What an optimal T2′ certificate looks like

Example 1: VH(PH₃)₂⁺ (quartet), in the valence orbitals of 6-31G

VH(PH₃)₂⁺, trigonal planar at the metal. Its nuclei are fixed at these points, in Å:
V 0 0.705 0
H2 0 2.385 0
P3 0 −0.46 −2.018
H4 1.242 −0.804 −2.614
H5 −0.621 0.128 −3.152
H6 −0.621 −1.735 −2.076
P7 0 −0.46 2.018
H8 1.242 −0.804 2.614
H9 −0.621 −1.735 2.076
H10 −0.621 0.128 3.152
We keep 21 electrons in 21 localized ROHF/6-31G valence orbitals of the quartet, freeze 38 core electrons and leave out everything beyond the span of the intrinsic atomic orbitals (built on a minimal ANO-RCC basis, with no 4p shell on V). Filled in Hartree–Fock: 1 = σ(V–H2), 2 = sp(P3), 3 = σ(P3–H4), 4 = σ(P3–H5), 5 = σ(P3–H6), 6 = sp(P7), 7 = σ(P7–H8), 8 = σ(P7–H9), 9 = σ(P7–H10). Half filled: 10 = dxz(V), 11 = dxy(V), 12 = dx²−y²(V). Empty: 13 = dyz(V), 14 = dz²(V), 15 = σ*(V–H2), 16 = σ*(P3–H4), 17 = σ*(P3–H5), 18 = σ*(P3–H6), 19 = σ*(P7–H8), 20 = σ*(P7–H9), 21 = σ*(P7–H10).

H is the Hamiltonian in these orbitals, defined by its integrals rounded to doubles, and E₀ is its lowest quartet energy, in this finite basis and not the continuum. Energies are in millihartree, measured from the Hartree–Fock energy, rounded to −1627.91975 hartree. Hartree–Fock means the solution that our iterations reach, which need not be the lowest. Bounds are proved, rounding errors included, and other numbers are only computed. The bounds are rounded outwards, and the windows between them come from the printed numbers. A solve can stop short of its optimum, usually by under 0.1 millihartree, so two solves of the same program can differ slightly.

A lower bound L comes from a semidefinite program that writes H − L as a sum of squares, plus terms that vanish at this electron number and spin. The P, Q and G conditions supply the squares O†O in which O is a sum of terms a_p a_q (P), of terms a†_p a†_q (Q), or of terms a†_p a_q and a constant (G). The T2′ condition supplies (C + u)†(C + u) + (C + v)(C + v)†, whose three-body parts cancel. Here C is a sum of cubic terms a†_p a_q a_r, and u and v are sums of single annihilators. We take the state with S_z = S, and use the terms of T2′ that change S_z by ½. The dual program minimizes the energy over one- and two-electron density matrices that give the vanishing terms a zero mean and no allowed square a negative one. No real state need have these relaxed density matrices. A square's mean is a quadratic form in its coefficients, so each condition says that this form's matrix has no negative eigenvalue. To write it, we normal-order the terms with respect to Hartree–Fock, and count distinct products of spin-orbital operators as orthonormal.

An upper bound comes from a trial state, for which we try two or more choices of orbitals and starting point, suggested by a rough solve with T2′, and keep the most promising. Apart from the bound, we compute the state's second-order perturbation correction, from a random sample of its terms if there are too many to sum. After the rough solve, each solve starts near the trial state's density matrices or from an earlier solution, so a relaxed value that hardly affects the lower bound can stay too close to the trial state's.

A selected-CI trial state of about 500,000 determinants in localized orbitals gives E₀ ≤ −140.7, and second-order perturbation theory would lower its energy by 0.50. P, Q and G give E₀ ≥ −191.3, so the window between the bounds is 50.6 wide. Adding T2′ gives E₀ ≥ −143.1, a window of 2.4.

Where the energy is. The pair energy of two occupied orbitals is the mean of the terms of H that move an electron from each into the empty orbitals.
pair (a selection) | in the trial state | relaxed, with P, Q and G | relaxed, with T2′ too
1,1: σ(V–H2), σ(V–H2) | −8.1 | −10.5 | −8.2
2,2: sp(P3), sp(P3) | −3.0 | −6.3 | −3.1
3,3: σ(P3–H4), σ(P3–H4) | −15.1 | −17.1 | −15.1
4,4: σ(P3–H5), σ(P3–H5) | −15.4 | −17.4 | −15.4
8,8: σ(P7–H9), σ(P7–H9) | −15.3 | −17.3 | −15.4
10,11: dxz(V), dxy(V) | −5.4 | −5.0 | −5.3

Where the slack is. The certificate isn't unique, since a conserved quantity such as N̂ times an annihilator can be moved between C and u and v. We move all of those out of C, which makes its coefficients traceless. A block's weight is the sum of its squared coefficients, its rank counts its orthogonal squares that weigh over 1 millihartree, and its slack is the mean of its squares in the trial state. The slacks add up to the window, apart from rounding. With T2′, the ranks can depend on how many squares our solver starts with, and need not be what the optimum requires. With P, Q and G alone:
block | rank | weight | slack
same-spin P | 36 | 800 | 1.41
opposite-spin P | 59 | 2600 | 4.15
same-spin Q | 32 | 1000 | 1.56
opposite-spin Q | 56 | 3800 | 7.17
spin-conserving G | 158 | 14000 | 31.53
spin-flip G | 106 | 3200 | 4.69
With T2′:
block | rank | weight | slack
same-spin P | 1 | 7.8 | 0.00
opposite-spin P | 13 | 630 | 0.06
same-spin Q | 3 | 110 | 0.05
opposite-spin Q | 12 | 1600 | 0.07
spin-conserving G | 16 | 760 | 0.11
spin-flip G | 30 | 410 | 0.01
T2′ | 46 | 14000 | 1.95

Dressed annihilators. The Hartree–Fock state is annihilated by a_s if s is empty and by a†_s if s is filled. So call a_s the leading term of s, in u if s is empty and in v if it is filled. Let Z be the Gram matrix of the T2′ squares' coefficients, and let W be its block on the leading terms. Column s of Z W⁻¹ defines a square τ_s with the coefficient 1 on the leading term of s and 0 on the other leading terms. Here W is nearly singular, so in forming the τ_s we don't count the leading terms of 11↑, 12↑, 13↑, 14↑ and 1↓. With no repulsion, W could be f − μ on the empty orbitals and μ − f on the filled ones, for the Fock matrix f and a Fermi level μ. The table compares them. It then gives, in thousandths, the trial state's mean of the leading term's square alone (n_s or 1 − n_s, for one spin), its mean of τ_s, and the mean of τ_s at the relaxed density matrices of P, Q and G, where a negative value is a violation. We start the solver with each W_ss near |f_ss − μ|. We stop it once the bound has settled, so a W_ss that hardly affects the bound can still be well off its optimal value.
orbital | f_ss | W_ss | leading term alone | τ_s | τ_s, relaxed
1↑ σ(V–H2) | −535 | 99 | 23.8 | 0.94 | −12.3
1↓ σ(V–H2) | −514 | 25 | 17.9 | – | –
2↑ sp(P3) | −763 | 316 | 6.2 | 0.32 | −6.5
2↓ sp(P3) | −753 | 229 | 5.7 | 0.36 | −7.3
3↑ σ(P3–H4) | −815 | 376 | 14.4 | 0.10 | −3.0
3↓ σ(P3–H4) | −812 | 283 | 14.6 | 0.15 | −3.6
4↑ σ(P3–H5) | −815 | 380 | 14.7 | 0.11 | −3.6
4↓ σ(P3–H5) | −814 | 288 | 14.7 | 0.14 | −3.8
5↑ σ(P3–H6) | −815 | 378 | 14.7 | 0.11 | −3.5
5↓ σ(P3–H6) | −814 | 285 | 14.7 | 0.13 | −3.6
6↑ sp(P7) | −763 | 316 | 6.2 | 0.32 | −6.5
6↓ sp(P7) | −753 | 229 | 5.7 | 0.36 | −7.3
7↑ σ(P7–H8) | −815 | 376 | 14.4 | 0.10 | −3.0
7↓ σ(P7–H8) | −812 | 283 | 14.6 | 0.15 | −3.6
8↑ σ(P7–H9) | −815 | 378 | 14.7 | 0.11 | −3.5
8↓ σ(P7–H9) | −814 | 285 | 14.7 | 0.13 | −3.6
9↑ σ(P7–H10) | −815 | 380 | 14.7 | 0.11 | −3.6
9↓ σ(P7–H10) | −814 | 288 | 14.7 | 0.14 | −3.8
10↑ dxz(V) | −623 | 24 | 79.3 | 4.29 | −40.5
10↓ dxz(V) | 139 | 99 | 2.1 | 0.26 | −0.7
11↑ dxy(V) | −599 | 1 | 76.2 | – | –
11↓ dxy(V) | 166 | 88 | 1.6 | 0.22 | 0.3
12↑ dx²−y²(V) | −563 | 5 | 24.6 | – | –
12↓ dx²−y²(V) | 142 | 97 | 3.3 | 0.45 | 0.8
13↑ dyz(V) | 23 | 11 | 79.0 | – | –
13↓ dyz(V) | 100 | 192 | 2.2 | 0.51 | −3.2
14↑ dz²(V) | 31 | 43 | 98.7 | – | –
14↓ dz²(V) | 106 | 197 | 5.3 | 0.57 | −5.2
15↑ σ*(V–H2) | 137 | 265 | 27.5 | 0.45 | −19.0
15↓ σ*(V–H2) | 178 | 356 | 10.3 | 0.14 | −5.1
16↑ σ*(P3–H4) | 176 | 306 | 16.8 | 0.25 | −9.7
16↓ σ*(P3–H4) | 185 | 336 | 15.2 | 0.10 | −4.8
17↑ σ*(P3–H5) | 177 | 295 | 16.3 | 0.19 | −7.4
17↓ σ*(P3–H5) | 180 | 338 | 15.6 | 0.10 | −4.9
18↑ σ*(P3–H6) | 175 | 293 | 16.3 | 0.19 | −7.9
18↓ σ*(P3–H6) | 178 | 334 | 15.5 | 0.10 | −4.9
19↑ σ*(P7–H8) | 176 | 306 | 16.8 | 0.25 | −9.7
19↓ σ*(P7–H8) | 185 | 336 | 15.2 | 0.10 | −4.8
20↑ σ*(P7–H9) | 175 | 293 | 16.3 | 0.19 | −7.9
20↓ σ*(P7–H9) | 178 | 334 | 15.5 | 0.10 | −4.9
21↑ σ*(P7–H10) | 177 | 295 | 16.3 | 0.19 | −7.4
21↓ σ*(P7–H10) | 180 | 338 | 15.6 | 0.10 | −4.9

Off the diagonal, for spin up:
orbitals (a selection) | f_st | W_st
6,8 (occupied) | −106 | 92
6,7 (occupied) | −104 | 92
6,9 (occupied) | −104 | 91
3,4 (occupied) | −85 | 76
15,21 (empty) | 54 | 47
19,21 (empty) | 40 | 35
16,18 (empty) | 39 | 34
15,16 (empty) | 35 | 31

Double excitations. If the state has the amplitude t on the excitation i↑ j↓ → a↑ b↓, then to first order τ_a needs the term −t a†_b↓ a_j↓ a_i↑ and τ_i the term t a†_j↓ a_b↓ a_a↑, in order to vanish on it. First-order perturbation theory with the diagonal of f gives t = −(ai|bj)/Δ, where Δ = f_aa + f_bb − f_ii − f_jj. The trial state's counterpart is ⟨a†_a↑ a†_b↓ a_j↓ a_i↑⟩.
i,j → a,b (a selection) | (ai|bj) | Δ | first-order t | trial state | coefficient in τ_a | in τ_i
1,1 → 14,14: σ(V–H2), σ(V–H2) → dz²(V), dz²(V) | 19 | 1186 | −0.016 | −0.021 | – | −0.017
1,1 → 14,15: σ(V–H2), σ(V–H2) → dz²(V), σ*(V–H2) | −20 | 1258 | 0.016 | 0.035 | – | 0.042
1,1 → 15,14: σ(V–H2), σ(V–H2) → σ*(V–H2), dz²(V) | −20 | 1292 | 0.015 | 0.027 | −0.014 | 0.021
1,1 → 15,15: σ(V–H2), σ(V–H2) → σ*(V–H2), σ*(V–H2) | 77 | 1364 | −0.056 | −0.082 | 0.078 | −0.069
2,2 → 17,17: sp(P3), sp(P3) → σ*(P3–H5), σ*(P3–H5) | 30 | 1873 | −0.016 | −0.019 | 0.021 | −0.014
2,3 → 16,16: sp(P3), σ(P3–H4) → σ*(P3–H4), σ*(P3–H4) | −10 | 1936 | 0.005 | 0.016 | −0.019 | 0.011
2,4 → 17,17: sp(P3), σ(P3–H5) → σ*(P3–H5), σ*(P3–H5) | −11 | 1934 | 0.006 | 0.017 | −0.017 | 0.010
3,3 → 16,16: σ(P3–H4), σ(P3–H4) → σ*(P3–H4), σ*(P3–H4) | 136 | 1988 | −0.068 | −0.109 | 0.081 | −0.100
4,2 → 17,17: σ(P3–H5), sp(P3) → σ*(P3–H5), σ*(P3–H5) | −11 | 1925 | 0.006 | 0.017 | −0.018 | 0.011
5,2 → 18,18: σ(P3–H6), sp(P3) → σ*(P3–H6), σ*(P3–H6) | −11 | 1921 | 0.006 | 0.017 | −0.019 | 0.011
5,5 → 18,18: σ(P3–H6), σ(P3–H6) → σ*(P3–H6), σ*(P3–H6) | 137 | 1982 | −0.069 | −0.110 | 0.085 | −0.098
6,6 → 19,19: sp(P7), sp(P7) → σ*(P7–H8), σ*(P7–H8) | 30 | 1877 | −0.016 | −0.019 | 0.022 | −0.014
6,6 → 20,20: sp(P7), sp(P7) → σ*(P7–H9), σ*(P7–H9) | 30 | 1869 | −0.016 | −0.019 | 0.021 | −0.014
6,8 → 20,20: sp(P7), σ(P7–H9) → σ*(P7–H9), σ*(P7–H9) | −11 | 1930 | 0.006 | 0.017 | −0.019 | 0.010
8,9 → 21,20: σ(P7–H9), σ(P7–H10) → σ*(P7–H10), σ*(P7–H9) | 12 | 1984 | −0.006 | −0.014 | 0.009 | −0.013
9,9 → 21,21: σ(P7–H10), σ(P7–H10) → σ*(P7–H10), σ*(P7–H10) | 137 | 1986 | −0.069 | −0.110 | 0.085 | −0.097
10,1 → 14,10: dxz(V), σ(V–H2) → dz²(V), dxz(V) | −4 | 1307 | 0.003 | 0.023 | – | −0.016
10,1 → 15,10: dxz(V), σ(V–H2) → σ*(V–H2), dxz(V) | 4 | 1413 | −0.003 | −0.018 | 0.013 | 0.016
11,1 → 14,11: dxy(V), σ(V–H2) → dz²(V), dxy(V) | −6 | 1310 | 0.005 | 0.021 | – | –
12,1 → 14,12: dx²−y²(V), σ(V–H2) → dz²(V), dx²−y²(V) | −1 | 1250 | 0.001 | 0.016 | – | –
12,1 → 15,12: dx²−y²(V), σ(V–H2) → σ*(V–H2), dx²−y²(V) | 14 | 1356 | −0.010 | −0.040 | 0.031 | –
12,1 → 15,14: dx²−y²(V), σ(V–H2) → σ*(V–H2), dz²(V) | 14 | 1320 | −0.011 | −0.028 | 0.027 | –

Other terms. These are the largest coefficients of a†_p↓ a_q↓ a_r↑ in some of the τ_s for spin up. Before each we give the integral (sr|pq), to which its product with a†_s contributes.

τ_7, led by σ(P7–H8):
p,q,r | (sr|pq) | coefficient
19,19,7: σ*(P7–H8), σ*(P7–H8), σ(P7–H8) | 521 | −0.13
7,19,19: σ(P7–H8), σ*(P7–H8), σ*(P7–H8) | 136 | −0.10
7,7,7: σ(P7–H8), σ(P7–H8), σ(P7–H8) | 570 | −0.09
19,19,19: σ*(P7–H8), σ*(P7–H8), σ*(P7–H8) | −81 | 0.09
7,19,7: σ(P7–H8), σ*(P7–H8), σ(P7–H8) | −65 | 0.07
7,7,19: σ(P7–H8), σ(P7–H8), σ*(P7–H8) | −65 | 0.07
6,6,19: sp(P7), sp(P7), σ*(P7–H8) | 72 | −0.06
6,19,7: sp(P7), σ*(P7–H8), σ(P7–H8) | 40 | −0.06

τ_8, led by σ(P7–H9):
p,q,r | (sr|pq) | coefficient
20,20,8: σ*(P7–H9), σ*(P7–H9), σ(P7–H9) | 520 | −0.13
8,20,20: σ(P7–H9), σ*(P7–H9), σ*(P7–H9) | 137 | −0.10
8,8,8: σ(P7–H9), σ(P7–H9), σ(P7–H9) | 569 | −0.10
20,20,20: σ*(P7–H9), σ*(P7–H9), σ*(P7–H9) | −80 | 0.08
8,20,8: σ(P7–H9), σ*(P7–H9), σ(P7–H9) | −67 | 0.07
8,8,20: σ(P7–H9), σ(P7–H9), σ*(P7–H9) | −67 | 0.07
6,6,20: sp(P7), sp(P7), σ*(P7–H9) | 72 | −0.06
6,20,8: sp(P7), σ*(P7–H9), σ(P7–H9) | 40 | −0.06

How the squares rebuild H. The term a†_s↑ a†_p↓ a_q↓ a_r↑ has the coefficient (sr|pq) in H. The T2′ squares supply it through products of a cubic term with a single operator from u or v, which can carry any of the four indices, and through products of two cubic terms. Up to rounding, the parts in each row add up to the integral.
integral (a selection) | value | single s | single r | single p | single q | two cubic terms | P | Q and G
(2,5|2,5) | 20 | 0 | −12 | 0 | −10 | −5 | 0 | 46
(2,5|2,18) | 22 | 3 | −2 | 4 | 7 | 2 | 0 | 8
(5,18|5,18) | 137 | 35 | 25 | 25 | 31 | −15 | 8 | 28
(6,7|6,19) | 21 | 2 | −1 | 2 | 7 | 3 | 0 | 8
(9,21|9,21) | 137 | 35 | 25 | 25 | 31 | −16 | 9 | 28
(10,11|10,11) | 28 | 6 | 0 | 2 | 2 | 2 | 18 | −1
(10,12|10,12) | 25 | 3 | 1 | 1 | 0 | 5 | 15 | 0
(10,13|10,13) | 27 | 4 | 1 | 2 | 7 | 3 | 10 | 0
(12,15|12,15) | 28 | −3 | 12 | 1 | 3 | 2 | 13 | 0
(14,15|14,15) | 25 | 1 | −3 | 3 | 6 | 10 | 8 | 0

Example 2: the radical C₃H₈P (SMILES C[CH]CP) with its C1–C2 bond stretched to 2.40 Å, in 6-31G

The definitions and methods carry over from above, with every symbol now referring to this example.

The radical C₃H₈P (SMILES C[CH]CP, with its heavy atoms numbered from the left), with its C1–C2 bond stretched from 1.48 to 2.40 Å. Its nuclei are fixed at these points, in Å:
C1 −0.404 −1.026 −2.482
C2 0.485 0.611 −0.969
C3 −0.228 1.042 0.212
P 0.062 −0.152 1.706
H5 −0.275 −0.701 −3.517
H6 0.119 −1.985 −2.392
H7 −1.463 −1.194 −2.297
H8 1.52 0.892 −1.084
H9 0.099 2.017 0.58
H10 −1.312 1.045 0.08
H11 1.439 −0.255 1.509
H12 −0.176 −1.311 0.97
We keep 25 electrons in 48 localized ROHF/6-31G orbitals of the doublet, and freeze 16 core electrons. Filled in Hartree–Fock: 1 = σ(C1–C2), 2 = σ(C1–H5), 3 = σ(C1–H6), 4 = σ(C1–H7), 5 = σ(C2–C3), 6 = σ(C2–H8), 7 = σ(C3–P), 8 = σ(C3–H9), 9 = σ(C3–H10), 10 = sp(P), 11 = σ(P–H11), 12 = σ(P–H12). Half filled: 13 = p(C2). Empty: 14 = σ*(C1–C2), 15 = σ*(C1–H5), 16 = σ*(C1–H6), 17 = σ*(C1–H7), 18 = σ*(C2–C3), 19 = σ*(C2–H8), 20 = σ*(C3–P), 21 = σ*(C3–H9), 22 = σ*(C3–H10), 23 = σ*(P–H11), 24 = σ*(P–H12). Outer (empty, and beyond the valence shells): 25–28 = s, px, py, pz on C1; 29–32 = s, px, py, pz on C2; 33–36 = s, px, py, pz on C3; 37–40 = s, px, py, pz on P; 41 = s on H5; 42 = s on H6; 43 = s on H7; 44 = s on H8; 45 = s on H9; 46 = s on H10; 47 = s on H11; 48 = s on H12.

H is the Hamiltonian in these orbitals, defined by its integrals rounded to doubles, and E₀ is its lowest doublet energy, in this finite basis and not the continuum. Energies are in millihartree, measured from the Hartree–Fock energy, rounded to −458.68113 hartree.

A selected-CI trial state of about 1.8 million determinants in localized orbitals gives E₀ ≤ −400.4, and second-order perturbation theory would lower its energy by 12.1. P, Q and G give E₀ ≥ −557.9, so the window between the bounds is 157.5 wide. Adding T2′ gives E₀ ≥ −421.8, a window of 21.4.

Where the energy is.
pair (a selection) | in the trial state | relaxed, with P, Q and G | relaxed, with T2′ too
1,1: σ(C1–C2), σ(C1–C2) | −40.3 | −43.0 | −40.6
2,2: σ(C1–H5), σ(C1–H5) | −18.1 | −23.5 | −18.8
4,4: σ(C1–H7), σ(C1–H7) | −18.0 | −23.5 | −18.7
5,5: σ(C2–C3), σ(C2–C3) | −12.4 | −19.4 | −13.0
8,8: σ(C3–H9), σ(C3–H9) | −17.4 | −24.0 | −18.1
9,9: σ(C3–H10), σ(C3–H10) | −17.5 | −23.8 | −18.2
12,12: σ(P–H12), σ(P–H12) | −16.5 | −20.7 | −17.1

Where the slack is. With P, Q and G alone:
block | rank | weight | slack
same-spin P | 817 | 30000 | 8.68
opposite-spin P | 1005 | 41000 | 20.30
same-spin Q | 9 | 160 | 0.72
opposite-spin Q | 41 | 2700 | 10.72
spin-conserving G | 611 | 56000 | 98.18
spin-flip G | 398 | 16000 | 18.77
With T2′:
block | rank | weight | slack
same-spin P | 259 | 4600 | 0.01
opposite-spin P | 316 | 13000 | 0.39
same-spin Q | 0 | under 1 | 0.00
opposite-spin Q | 4 | 320 | 0.12
spin-conserving G | 43 | 3500 | 2.26
spin-flip G | 20 | 170 | 0.00
T2′ | 103 | 65000 | 18.49

Dressed annihilators.
orbital (a selection) | f_ss | W_ss | leading term alone | τ_s | τ_s, relaxed
1↑ σ(C1–C2) | −404 | 162 | 85.6 | 2.36 | −21.4
1↓ σ(C1–C2) | −378 | 106 | 107.3 | 4.24 | −13.4
2↑ σ(C1–H5) | −676 | 372 | 13.9 | 0.75 | −7.7
2↓ σ(C1–H5) | −675 | 335 | 13.6 | 0.74 | −7.0
3↑ σ(C1–H6) | −674 | 369 | 13.9 | 0.75 | −7.7
3↓ σ(C1–H6) | −673 | 332 | 13.7 | 0.75 | −7.1
4↑ σ(C1–H7) | −681 | 374 | 13.7 | 0.76 | −7.9
4↓ σ(C1–H7) | −681 | 336 | 13.4 | 0.73 | −7.1
5↑ σ(C2–C3) | −816 | 469 | 12.9 | 1.08 | −12.8
5↓ σ(C2–C3) | −778 | 408 | 15.1 | 1.33 | −15.2
6↑ σ(C2–H8) | −737 | 419 | 12.4 | 0.83 | −8.6
6↓ σ(C2–H8) | −690 | 353 | 15.5 | 1.07 | −11.6
7↑ σ(C3–P) | −612 | 321 | 18.0 | 1.42 | −12.5
7↓ σ(C3–P) | −589 | 280 | 22.5 | 2.00 | −19.2
8↑ σ(C3–H9) | −682 | 382 | 13.9 | 1.05 | −11.0
8↓ σ(C3–H9) | −678 | 352 | 14.3 | 1.20 | −10.4
9↑ σ(C3–H10) | −673 | 371 | 13.7 | 0.97 | −10.4
9↓ σ(C3–H10) | −668 | 341 | 14.1 | 1.12 | −10.3
10↑ sp(P) | −476 | 210 | 11.7 | 1.37 | −7.0
10↓ sp(P) | −466 | 179 | 14.4 | 2.36 | −6.2
11↑ σ(P–H11) | −611 | 344 | 14.0 | 0.75 | −7.8
11↓ σ(P–H11) | −609 | 309 | 14.1 | 0.82 | −7.3
12↑ σ(P–H12) | −611 | 342 | 14.0 | 0.78 | −7.9
12↓ σ(P–H12) | −609 | 306 | 14.1 | 0.85 | −7.4
13↑ p(C2) | −346 | 45 | 34.4 | 3.77 | 50.2
13↓ p(C2) | 179 | 80 | 29.8 | 3.02 | −8.8
14↑ σ*(C1–C2) | 164 | 53 | 99.8 | 5.49 | 4.5
14↓ σ*(C1–C2) | 186 | 117 | 83.4 | 2.49 | −17.2
15↑ σ*(C1–H5) | 618 | 477 | 10.9 | 0.46 | −3.6
15↓ σ*(C1–H5) | 618 | 515 | 10.9 | 0.45 | −3.7
16↑ σ*(C1–H6) | 614 | 473 | 11.0 | 0.47 | −3.7
16↓ σ*(C1–H6) | 614 | 510 | 11.0 | 0.46 | −3.8
17↑ σ*(C1–H7) | 622 | 480 | 10.7 | 0.47 | −3.5
17↓ σ*(C1–H7) | 622 | 517 | 10.7 | 0.46 | −3.7
18↑ σ*(C2–C3) | 684 | 516 | 12.8 | 0.91 | −10.7
18↓ σ*(C2–C3) | 712 | 577 | 11.4 | 0.71 | −8.2
19↑ σ*(C2–H8) | 639 | 491 | 11.9 | 0.66 | −5.3
19↓ σ*(C2–H8) | 666 | 551 | 10.9 | 0.50 | −3.8
20↑ σ*(C3–P) | 323 | 223 | 22.1 | 1.80 | −16.7
20↓ σ*(C3–P) | 343 | 259 | 18.1 | 1.26 | −10.8
21↑ σ*(C3–H9) | 623 | 479 | 11.1 | 0.68 | −3.5
21↓ σ*(C3–H9) | 626 | 508 | 10.9 | 0.57 | −3.9
22↑ σ*(C3–H10) | 626 | 482 | 10.9 | 0.62 | −3.6
22↓ σ*(C3–H10) | 630 | 511 | 10.7 | 0.54 | −3.8
23↑ σ*(P–H11) | 402 | 309 | 14.2 | 0.75 | −6.4
23↓ σ*(P–H11) | 404 | 348 | 14.1 | 0.68 | −6.7
24↑ σ*(P–H12) | 405 | 311 | 14.2 | 0.78 | −6.5
24↓ σ*(P–H12) | 407 | 348 | 14.1 | 0.69 | −6.8
25↑ outer s(C1) | 1275 | 1113 | 1.0 | 0.13 | −0.5
26↑ outer px(C1) | 815 | 690 | 1.9 | 0.25 | −0.8
37↑ outer s(P) | 658 | 575 | 2.0 | 0.27 | −0.5
38↑ outer px(P) | 455 | 396 | 1.7 | 0.29 | −0.5
41↑ outer s(H5) | 881 | 740 | 1.3 | 0.14 | 0.0

Off the diagonal, for spin up:
orbitals (a selection) | f_st | W_st
5,6 (occupied) | −146 | 118
2,3 (occupied) | −122 | 107
3,4 (occupied) | −119 | 104
2,4 (occupied) | −119 | 104
22,46 (empty) | 404 | 344
19,44 (empty) | 402 | 338
17,43 (empty) | 398 | 338
15,41 (empty) | 395 | 333

Double excitations.
i,j → a,b (a selection) | (ai|bj) | Δ | first-order t | trial state | coefficient in τ_a | in τ_i
1,1 → 14,14: σ(C1–C2), σ(C1–C2) → σ*(C1–C2), σ*(C1–C2) | 158 | 1132 | −0.140 | −0.238 | 0.330 | −0.231
2,2 → 15,15: σ(C1–H5), σ(C1–H5) → σ*(C1–H5), σ*(C1–H5) | 157 | 2587 | −0.061 | −0.083 | 0.075 | −0.069
2,2 → 41,41: σ(C1–H5), σ(C1–H5) → outer s(H5), outer s(H5) | 74 | 3113 | −0.024 | −0.026 | 0.027 | −0.020
3,3 → 16,16: σ(C1–H6), σ(C1–H6) → σ*(C1–H6), σ*(C1–H6) | 157 | 2575 | −0.061 | −0.083 | 0.075 | −0.070
3,3 → 42,42: σ(C1–H6), σ(C1–H6) → outer s(H6), outer s(H6) | 74 | 3111 | −0.024 | −0.026 | 0.027 | −0.020
4,4 → 17,17: σ(C1–H7), σ(C1–H7) → σ*(C1–H7), σ*(C1–H7) | 157 | 2606 | −0.060 | −0.082 | 0.074 | −0.069
5,5 → 18,18: σ(C2–C3), σ(C2–C3) → σ*(C2–C3), σ*(C2–C3) | 148 | 2990 | −0.049 | −0.062 | 0.063 | −0.055
6,6 → 19,19: σ(C2–H8), σ(C2–H8) → σ*(C2–H8), σ*(C2–H8) | 155 | 2732 | −0.057 | −0.077 | 0.073 | −0.061
6,6 → 44,44: σ(C2–H8), σ(C2–H8) → outer s(H8), outer s(H8) | 71 | 3163 | −0.022 | −0.024 | 0.024 | −0.020
7,7 → 20,20: σ(C3–P), σ(C3–P) → σ*(C3–P), σ*(C3–P) | 119 | 1867 | −0.064 | −0.086 | 0.092 | −0.080
8,8 → 21,21: σ(C3–H9), σ(C3–H9) → σ*(C3–H9), σ*(C3–H9) | 156 | 2609 | −0.060 | −0.080 | 0.077 | −0.063
9,9 → 22,22: σ(C3–H10), σ(C3–H10) → σ*(C3–H10), σ*(C3–H10) | 157 | 2597 | −0.060 | −0.081 | 0.078 | −0.065
10,10 → 20,20: sp(P), sp(P) → σ*(C3–P), σ*(C3–P) | 34 | 1608 | −0.021 | −0.029 | 0.028 | −0.039
10,10 → 23,23: sp(P), sp(P) → σ*(P–H11), σ*(P–H11) | 41 | 1748 | −0.023 | −0.032 | 0.037 | −0.041
10,10 → 24,24: sp(P), sp(P) → σ*(P–H12), σ*(P–H12) | 40 | 1754 | −0.023 | −0.032 | 0.036 | −0.040
11,11 → 47,47: σ(P–H11), σ(P–H11) → outer s(H11), outer s(H11) | 76 | 3229 | −0.024 | −0.025 | 0.024 | −0.016
12,12 → 24,24: σ(P–H12), σ(P–H12) → σ*(P–H12), σ*(P–H12) | 133 | 2032 | −0.065 | −0.094 | 0.086 | −0.090
12,12 → 48,48: σ(P–H12), σ(P–H12) → outer s(H12), outer s(H12) | 75 | 3249 | −0.023 | −0.024 | 0.025 | −0.016
13,1 → 14,13: p(C2), σ(C1–C2) → σ*(C1–C2), p(C2) | −20 | 1067 | 0.019 | 0.121 | −0.115 | 0.095
13,5 → 18,13: p(C2), σ(C2–C3) → σ*(C2–C3), p(C2) | 29 | 1987 | −0.015 | −0.031 | 0.031 | −0.028
13,6 → 19,13: p(C2), σ(C2–H8) → σ*(C2–H8), p(C2) | 30 | 1854 | −0.016 | −0.035 | 0.035 | −0.036
13,7 → 20,13: p(C2), σ(C3–P) → σ*(C3–P), p(C2) | −18 | 1437 | 0.013 | 0.037 | −0.034 | 0.025

Other terms.

τ_7, led by σ(C3–P):
p,q,r | (sr|pq) | coefficient
10,10,20: sp(P), sp(P), σ*(C3–P) | −69 | 0.14
23,23,20: σ*(P–H11), σ*(P–H11), σ*(C3–P) | −54 | 0.12
24,24,20: σ*(P–H12), σ*(P–H12), σ*(C3–P) | −53 | 0.12
12,12,20: σ(P–H12), σ(P–H12), σ*(C3–P) | −53 | 0.11
11,11,20: σ(P–H11), σ(P–H11), σ*(C3–P) | −53 | 0.11
39,39,20: outer py(P), outer py(P), σ*(C3–P) | −38 | 0.11
22,22,20: σ*(C3–H10), σ*(C3–H10), σ*(C3–P) | 120 | −0.11
21,21,20: σ*(C3–H9), σ*(C3–H9), σ*(C3–P) | 120 | −0.11

τ_8, led by σ(C3–H9):
p,q,r | (sr|pq) | coefficient
45,45,8: outer s(H9), outer s(H9), σ(C3–H9) | 489 | −0.24
21,21,8: σ*(C3–H9), σ*(C3–H9), σ(C3–H9) | 628 | −0.21
45,21,45: outer s(H9), σ*(C3–H9), outer s(H9) | −73 | 0.19
45,45,21: outer s(H9), outer s(H9), σ*(C3–H9) | −114 | 0.17
45,21,21: outer s(H9), σ*(C3–H9), σ*(C3–H9) | −31 | 0.16
8,8,8: σ(C3–H9), σ(C3–H9), σ(C3–H9) | 672 | −0.16
45,8,45: outer s(H9), σ(C3–H9), outer s(H9) | 72 | −0.09
21,8,21: σ*(C3–H9), σ(C3–H9), σ*(C3–H9) | 156 | −0.09

τ_20, led by σ*(C3–P):
p,q,r | (sr|pq) | coefficient
10,10,13: sp(P), sp(P), p(C2) | 42 | 0.14
20,20,20: σ*(C3–P), σ*(C3–P), σ*(C3–P) | 460 | 0.14
10,10,7: sp(P), sp(P), σ(C3–P) | −69 | −0.13
10,10,20: sp(P), sp(P), σ*(C3–P) | 333 | 0.12
24,24,13: σ*(P–H12), σ*(P–H12), p(C2) | 31 | 0.11
23,23,13: σ*(P–H11), σ*(P–H11), p(C2) | 31 | 0.11
7,20,7: σ(C3–P), σ*(C3–P), σ(C3–P) | 119 | 0.11
11,11,7: σ(P–H11), σ(P–H11), σ(C3–P) | −53 | −0.10

How the squares rebuild H.
integral (a selection) | value | single s | single r | single p | single q | two cubic terms | P | Q and G
(1,14|1,14) | 158 | 37 | 11 | 28 | 29 | 34 | 3 | 16
(1,14|13,31) | −40 | −4 | −3 | −1 | −17 | −8 | 0 | −7
(2,15|2,15) | 157 | 25 | 39 | 21 | 43 | −2 | 14 | 18
(5,18|13,31) | 43 | 7 | 12 | 1 | 14 | 2 | 0 | 7
(8,45|21,45) | −73 | −13 | −22 | 0 | −25 | 2 | −14 | −1
(11,47|23,47) | −77 | −12 | −30 | −1 | −26 | 3 | −10 | −1
(23,47|23,47) | 86 | 1 | 20 | 0 | 20 | −1 | 46 | 0
(24,48|24,48) | 86 | 0 | 19 | 0 | 20 | −2 | 48 | 0